Cluster expansion of a lattice gas on the rectangular lattice: how to share the energy among clusters

The infinite rectangular lattice consists of the integer points (x, y), with metric R² = x² + 2y². Each site has an occupation n = 0 or 1, and H = Σ V nᵢnⱼ + Σ W nᵢnⱼnₖ + Σ Y nᵢnⱼnₖnₗ − Σ μ nᵢ, counting each pair once, with couplings labelled by symmetry class. W acts on every image of the right triangle (0,0), (1,0), (0,1) (4 per site). Y acts on every image of the rectangle (0,0), (1,0), (0,1), (1,1) (1 per site).

class | R² | example | pairs per site
1 | 1 | (0,0) to (1,0) | 1
2 | 2 | (0,0) to (0,1) | 1

Bound the ground-state energy per site, E₀, for (V₁, V₂, W, Y, μ) = (−3, 1, 1, 1, 10), (12, 7, 2, 1, 45) and (6, −3, 1, 1, 11).

With spatial averages θ = ⟨n⟩, P = ⟨nᵢnⱼ⟩, T = ⟨nᵢnⱼnₖ⟩ and U = ⟨nᵢnⱼnₖnₗ⟩, the energy per site is E = V₁P₁ + V₂P₂ + 4WT + YU − μθ. If a cluster's energy ε averages to E over its symmetry images, then E₀ ≥ min ε. Equal shares divide each coefficient by the number of such terms in the cluster. Optimized shares, from a linear program, move weight between terms that are congruent under the lattice's symmetries. Consistent marginals also allow differences of congruent products that are not in H, which average to zero too. Every bound is checked exactly on all states. The clusters need not be nested, and a site's letter also stands for its value.

sites | cluster | terms in θ, P₁, P₂, T, U | states up to symmetry
4 | a (0,0), b (1,0), c (0,1), d (1,1) | 4, 2, 2, 4, 1 | 7
6 | a (0,0), b (1,0), c (0,1), d (1,1), e (0,2), f (1,2) | 6, 3, 4, 8, 2 | 24
8 | a (−1,0), b (0,0), c (1,0), d (2,0), e (−1,1), f (0,1), g (1,1), k (2,1) | 8, 6, 4, 12, 3 | 76
9 | a (0,0), b (1,0), c (2,0), d (0,1), e (1,1), f (2,1), g (0,2), k (1,2), l (2,2) | 9, 6, 6, 16, 4 | 168
12 | a (0,−1), b (1,−1), c (−1,0), d (0,0), e (1,0), f (2,0), g (−1,1), k (0,1), l (1,1), m (2,1), o (0,2), p (1,2) | 12, 8, 8, 24, 5 | 1072

The 4-site cluster can be checked by hand. The table below lists its states up to symmetry, with their sums of the terms in θ, P₁, P₂, T, U, and their energies.
For (−3, 1, 1, 1, 10), equal shares for (θ, P₁, P₂, T, U) are (−5/2, −3/2, 1/2, 1, 1), which gives ε₁ ≥ −15/2.
For (12, 7, 2, 1, 45), equal shares are (−45/4, 6, 7/2, 2, 1), which gives ε₂ ≥ −45/2.
For (6, −3, 1, 1, 11), equal shares are (−11/4, 3, −3/2, 1, 1), which gives ε₃ ≥ −7.

abcd | sums of its terms | 2ε₁ | 4ε₂ | 4ε₃
0000 | 0, 0, 0, 0, 0 | 0 | 0 | 0
0001 | 1, 0, 0, 0, 0 | −5 | −45 | −11
0011 | 2, 1, 0, 0, 0 | −13 | −66 | −10
0101 | 2, 0, 1, 0, 0 | −9 | −76 | −28
0110 | 2, 0, 0, 0, 0 | −10 | −90 | −22
0111 | 3, 1, 1, 1, 0 | −15 | −89 | −23
1111 | 4, 2, 2, 4, 1 | −14 | −68 | −12

For (−3, 1, 1, 1, 10), take vacancies only where 2x + y ≡ 0 mod 4 (4-site cell). Its moments (θ, P₁, P₂, T, U) are (3/4, 1/2, 1/2, 1/4, 0), so E₀ ≤ −15/2. The table gives a lowest state of each cluster under equal shares, and its lower bounds. Gaps, in brackets, are relative to the ordering energy (a uniformly random configuration’s energy minus this one’s), −79/16 + 15/2 = 41/16. Consistent marginals gain nothing over optimized shares on these clusters. An entry “same” repeats the bound to its left.

sites | lowest state | equal | optimized
4 | 0111 | −15/2 | same
6 | 110111 | −53/6 (52%) | −15/2
8 | 10011111 | −47/6 (13%) | −15/2
9 | 111101111 | −83/9 (67%) | −15/2
12 | 111011110111 | −25/3 (33%) | −15/2

So E₀ = −15/2. On 6 sites equal shares pick 110111, which, averaged over the cluster's symmetries, gives ⟨cd⟩ = 0 but ⟨ab⟩ = 1, although these are congruent.

For (12, 7, 2, 1, 45), take particles only where x + y ≡ 0 mod 2 (2-site cell). Its moments are (1/2, 0, 0, 0, 0), so E₀ ≤ −45/2. Gaps, in brackets, are relative to the ordering energy, −267/16 + 45/2 = 93/16. Consistent marginals gain nothing over optimized shares on these clusters.

sites | lowest state | equal | optimized
4 | 0110 | −45/2 | same
6 | 110111 | −24 (26%) | −45/2
8 | 10111101 | −299/12 (42%) | −45/2
9 | 101101101 | −76/3 (49%) | −45/2
12 | 111011110111 | −26 (60%) | −45/2

So E₀ = −45/2.

For (6, −3, 1, 1, 11), take particles only where x ≡ 0 mod 2 (2-site cell). Its moments are (1/2, 0, 1/2, 0, 0), so E₀ ≤ −7. Gaps, in brackets, are relative to the ordering energy, −67/16 + 7 = 45/16. Consistent marginals gain nothing over optimized shares on these clusters.

sites | lowest state | equal | optimized
4 | 0101 | −7 | same
6 | 010101 | −7 | same
8 | 10111101 | −85/12 (3.0%) | −7
9 | 101101101 | −28/3 (83%) | −7
12 | 011010101001 | −7 | same

So E₀ = −7. On 8 sites equal shares pick 10111101, which gives ⟨b⟩ = 1/2 but ⟨a⟩ = 1.

The linear programs for the two largest clusters took 0.07 s on 9 sites and 0.5 s on 12 sites.